A sum of squares for the Ising model in a tilted field on an infinite comb

Each site has a spin ½ with Pauli matrices X, Y, Z, and a string is a product of these. H is the sum of h over all shifts of the site numbers by multiples of 2. Enclose the ground-state energy per cell, e₀, for
  (a) h = −Z₁Z₂ − Z₁Z₃ − X₁ − X₂ − Z₁ − Z₂
  (b) h = −2Z₁Z₂ − Z₁Z₃ − 3X₁ − 3X₂ − Z₁ − Z₂
  (c) h = −Z₁Z₂ − Z₁Z₃ − 3X₁ − 3X₂ − 2Z₁ − 2Z₂

Bounds are rounded outwards (lower ones down, upper ones up). Unless stated otherwise, percentages come from the rounded numbers as printed.

(a) Giving each term its own lowest eigenvalue, e₀ ≥ −6. The aim is to write the energy as a constant plus squares A†A, whose means cannot be negative. H is unchanged by shifts. Average the ground state over them, and write ≃ between operators that then have equal means. In A†A, two strings with real coefficients leave a cross term only if they commute, and a relative factor i reverses that. Take
  A₁ = 11 − 4Z₁Z₂ − X₁ − 2X₂ − 4Z₁ − 4Z₂ + 2iY₁ − iY₁Z₂ + 2iZ₁Y₂
    A₁†A₁ = 183 − 50Z₁Z₂ − 30X₁ − 60X₂ − 52Z₁ − 60Z₂
  A₂ = X₁ + 4Z₁ − 5Z₃ + 2iY₃ − iY₃Z₅
    A₂†A₂ = 47 − 10X₁Z₃ − 40Z₁Z₃ − 20X₃ + 10X₃Z₅ − 4Z₅ ≃ 47 − 40Z₁Z₃ − 20X₁ − 4Z₁
Let W = 2A₁†A₁ + 3A₂†A₂, and compare it with the energy term by term:
operator | coefficient in W | in 120h
Z₁Z₂ | 2·(−50) = −100 | −120
Z₁Z₃ | 3·(−40) = −120 | −120
X₁ | 2·(−30) + 3·(−20) = −120 | −120
X₂ | 2·(−60) = −120 | −120
Z₁ | 2·(−52) + 3·(−4) = −116 | −120
Z₂ | 2·(−60) = −120 | −120
1 | 2·183 + 3·47 = 507 | 0
So 120h ≃ W − 507 − 20Z₁Z₂ − 4Z₁. As ⟨W⟩ ≥ 0 and no string's mean exceeds 1 in size, e₀ ≥ (−507 − 20 − 4)/120 = −4.425.

For an upper bound, take these blocks side by side (unnormalized, with Z = 1 on ↑), repeated every two sites:
  7|↑⟩ + |↓⟩ on site 1, with ⟨X₁⟩ = 7/25, ⟨Z₁⟩ = 24/25
  4|↑⟩ + |↓⟩ on site 2, with ⟨X₂⟩ = 8/17, ⟨Z₂⟩ = 15/17
A term's mean is the product of its parts' means in the blocks. This gives ⟨h⟩ = −(24/25)·(15/17) − (24/25)·(24/25) − 7/25 − 8/17 − 24/25 − 15/17 = −4.3616.

Hence −4.425 ≤ e₀ ≤ −4.3616, a gap of 1.5% of the trial energy's depth below the spectrum's mean (at 0). A ring of 12 sites gives −4.365 (uncertified). Of the unrounded lower bound's slack in that ring, in shares rounded to add up, the squares in turn hold 33%, 27%, and the leftover terms 40%.

(b) Term by term, e₀ ≥ −11. Average as before. Take
  A₁ = 9 − 3Z₁Z₂ − 2Z₁Z₃ − 6X₁ − 3Z₁ + iY₂
    A₁†A₁ = 140 − 54Z₁Z₂ − 36Z₁Z₃ − 108X₁ − 54Z₁ + 12Z₂Z₃ + 18Z₂ − 6Z₁X₂ + 12Z₃ ≃ 140 − 54Z₁Z₂ − 36Z₁Z₃ − 108X₁ − 42Z₁ + 12Z₂Z₃ + 18Z₂ − 6Z₁X₂
  A₂ = 3 − 3X₂ − Z₂ − iZ₁Y₂
    A₂†A₂ = 20 − 18X₂ − 6Z₂ − 6Z₁Z₂ + 2Z₁X₂
  A₃ = 6 − 4X₂ − 3Z₂ − Z₂Z₃
    A₃² = 62 − 48X₂ − 36Z₂ − 12Z₂Z₃ + 6Z₃ ≃ 62 − 48X₂ − 36Z₂ − 12Z₂Z₃ + 6Z₁
Let W = A₁†A₁ + 3A₂†A₂ + A₃²:
operator | in W | in 36h
Z₁Z₂ | −54 + 3·(−6) = −72 | −72
Z₁Z₃ | −36 | −36
X₁ | −108 | −108
X₂ | 3·(−18) − 48 = −102 | −108
Z₁ | −42 + 6 = −36 | −36
Z₂ | 18 + 3·(−6) − 36 = −36 | −36
Z₂Z₃ | 12 − 12 = 0 | 0
Z₁X₂ | −6 + 3·2 = 0 | 0
1 | 140 + 3·20 + 62 = 262 | 0
So 36h ≃ W − 262 − 6X₂. Thus e₀ ≥ (−262 − 6)/36 = −67/9 ≥ −7.4445.

For an upper bound, take the state, repeated every two sites:
  7|↑↑⟩ + 3|↑↓⟩ + 2|↓↑⟩ + 2|↓↓⟩ on sites 1 and 2, with ⟨X₁⟩ = ⟨Z₂⟩ = ⟨Z₁Z₂⟩ = 20/33, ⟨Z₁⟩ = ⟨X₂⟩ = 25/33
This gives ⟨h⟩ = −2·(20/33) − (25/33)·(25/33) − 3·(20/33) − 3·(25/33) − 25/33 − 20/33 = −7885/1089 ≤ −7.2405.

Hence −7.4445 ≤ e₀ ≤ −7.2405, a gap of 2.8% of the trial energy's depth below the spectrum's mean (at 0). A ring of 12 sites gives −7.293. The squares hold 37%, 8%, 31%, and the leftover terms 24%.

(c) Term by term, e₀ ≥ −12. Average as before. Take
  A₁ = 4 − Z₁Z₂ − 3X₂ − 2Z₂
    A₁² = 30 − 8Z₁Z₂ − 24X₂ − 16Z₂ + 4Z₁
  A₂ = 3 − 5Z₁ + Z₃ + 3iY₁
    A₂†A₂ = 44 − 30Z₁ + 6Z₃ − 10Z₁Z₃ − 30X₁ ≃ 44 − 24Z₁ − 10Z₁Z₃ − 30X₁
Let W = 5A₁² + 4A₂†A₂:
operator | in W | in 40h
Z₁Z₂ | 5·(−8) = −40 | −40
Z₁Z₃ | 4·(−10) = −40 | −40
X₁ | 4·(−30) = −120 | −120
X₂ | 5·(−24) = −120 | −120
Z₁ | 5·4 + 4·(−24) = −76 | −80
Z₂ | 5·(−16) = −80 | −80
1 | 5·30 + 4·44 = 326 | 0
So 40h ≃ W − 326 − 4Z₁. Thus e₀ ≥ (−326 − 4)/40 = −33/4 = −8.25.

For an upper bound, take the state, repeated every two sites:
  7|↑↑⟩ + 3|↑↓⟩ + 2|↓↑⟩ + |↓↓⟩ on sites 1 and 2, with ⟨X₁⟩ = 34/63, ⟨Z₁⟩ = 53/63, ⟨X₂⟩ = 46/63, ⟨Z₂⟩ = 43/63, ⟨Z₁Z₂⟩ = 37/63
This gives ⟨h⟩ = −37/63 − (53/63)·(53/63) − 3·(34/63) − 3·(46/63) − 2·(53/63) − 2·(43/63) ≤ −8.1521.

Hence −8.25 ≤ e₀ ≤ −8.1521, a gap of 1.2% of the trial energy's depth below the spectrum's mean (at 0). A ring of 12 sites gives −8.164. The squares hold 30%, 48%, and the leftover terms 22%.